Ranking 5 shapes of H₅⁴⁺

Shape I: Sites 1–5 are fixed in the xy plane at (0,0), (2,0), (3,1), (5,1) and (7,1), with x in units of 0.55 and y in units of 0.55√3.
Shape II: Sites 1–5 are fixed at (0,1,0), (1,0,0), (1,2,0), (2,1,0) and (3,1,1), in units of 1.1/√2.
Shape III: Sites 1–5 are fixed at (0,1,1), (1,0,0), (2,1,1), (2,3,1) and (3,2,2), in units of 1.1/√3.
Shape IV: Sites 1–5 are fixed at (0,0,1), (0,1,1), (1,1,0), (1,1,1) and (2,1,1), in units of 1.1.
Shape V: Sites 1–5 are fixed in the xy plane at (0,1), (1,0), (1,1), (2,1) and (3,1), in units of 1.1.
Each site holds a proton. An electron in ℝ³ has H = −½Δ − Σ Zᵢ/rᵢ in atomic units, Zᵢ being the 5 charges and rᵢ its distances to them. How do I, II, III, IV and V rank by the ground energy E, and by E + U with the nuclear repulsion U?

Bounds are rounded outwards (lower ones down, upper ones up). Differences and the percentage come from the printed bounds.

First, each one's point group, its repulsion, and the upper bound from an atomic orbital exp(−Zᵢrᵢ) on the best site:
I (Cs): U = 4/1.1 + 2/√3.63 + 1/2.2 + 2/√8.47 + 1/√15.73 is in [6.0799, 6.0800]. Site 3 feels the potential 2/1.1 + 1/1.91 + 1/2.2 ≈ 2.80, and gives E ≤ −2.82.
II (Cs): U = 5/1.1 + 2/√2.42 + 2/√3.63 + 1/√6.05 is in [7.2873, 7.2874]. Site 4 feels the potential 3/1.1 + 1/1.56 ≈ 3.37, and gives E ≤ −3.16.
III (C₂): U = 4/1.1 + 2/√(4.84/3) + 1/√(9.68/3) + 2/√(13.31/3) + 1/2.2 is in [7.1717, 7.1718]. Site 3 feels the potential 2/1.1 + 2/1.27 ≈ 3.39, and gives E ≤ −3.18.
IV (C₁): U = 4/1.1 + 3/√2.42 + 1/√3.63 + 1/2.2 + 1/√6.05 is in [6.9508, 6.9509]. Site 4 is as in II.
V (Cs): U = 4/1.1 + 2/√2.42 + 2/2.2 + 1/√6.05 + 1/3.3 is in [6.5406, 6.5407]. Site 3 feels the potential 3/1.1 + 1/2.2 ≈ 3.18, and gives E ≤ −3.02.

By Lieb's monotonicity theorem, E can't fall if none of the 10 distances shrinks.
E(II) ≤ E(I): sending II's sites 1–5 to I's 2, 1, 3, 4, 5 stretches R₁₄ from 1.56 to 1.91, R₁₅ from 2.46 to 2.91, R₂₃ from 1.56 to 1.91, R₂₄ from 1.1 to 2.91, R₂₅ from 1.91 to 3.97 and R₃₅ from 1.91 to 2.2.
E(IV) ≤ E(V): sending IV's sites 1–5 to V's 5, 4, 2, 3, 1 stretches R₁₃ from 1.91 to 2.46, R₁₄ from 1.56 to 2.2 and R₁₅ from 2.46 to 3.3.

Write E = −k²/2. Relative to −½Δ + k²/2, each k/rᵢ has the eigenvalue 1/n on the nth shell of Sturmians (hydrogen orbitals with exponent k) about its site. Raising these to 1/(N+1) past shell N can only strengthen the attraction, and dropping them only weaken it, so finite matrices enclose E (Birman–Schwinger). The table has these enclosures, and how many of the 10 pairs they order.
N | I | II | III | IV | V | by E | by E+U | time
2 | [−3.66, −2.40] | [−4.02, −3.07] | [−3.96, −2.98] | [−3.91, −2.92] | [−3.81, −2.69] | 0 | 0 | 50 ms
4 | [−3.32, −3.11] | [−3.851, −3.778] | [−3.778, −3.704] | [−3.734, −3.661] | [−3.56, −3.42] | 8 | 9 | 70 ms
6 | [−3.279, −3.236] | [−3.839, −3.820] | [−3.764, −3.745] | [−3.721, −3.702] | [−3.536, −3.506] | 10 | 10 | 0.2 s
9 | [−3.271, −3.259] | [−3.8340, −3.8278] | [−3.7598, −3.7536] | [−3.7160, −3.7096] | [−3.5293, −3.5213] | 10 | 10 | 2.0 s

With the best bounds above, the differences in E are III − II in [0.068, 0.081], IV − III in [0.037, 0.051], V − IV in [0.180, 0.195] and I − V in [0.250, 0.271]. So II < III < IV < V < I. The widest enclosure is 2.2% of the least difference between II and I, 0.5568. The single orbitals wrongly put III below II. The differences in E + U are V − I in [0.190, 0.211], IV − V in [0.215, 0.230], III − IV in [0.170, 0.184] and II − III in [0.035, 0.048]. So I < V < IV < III < II.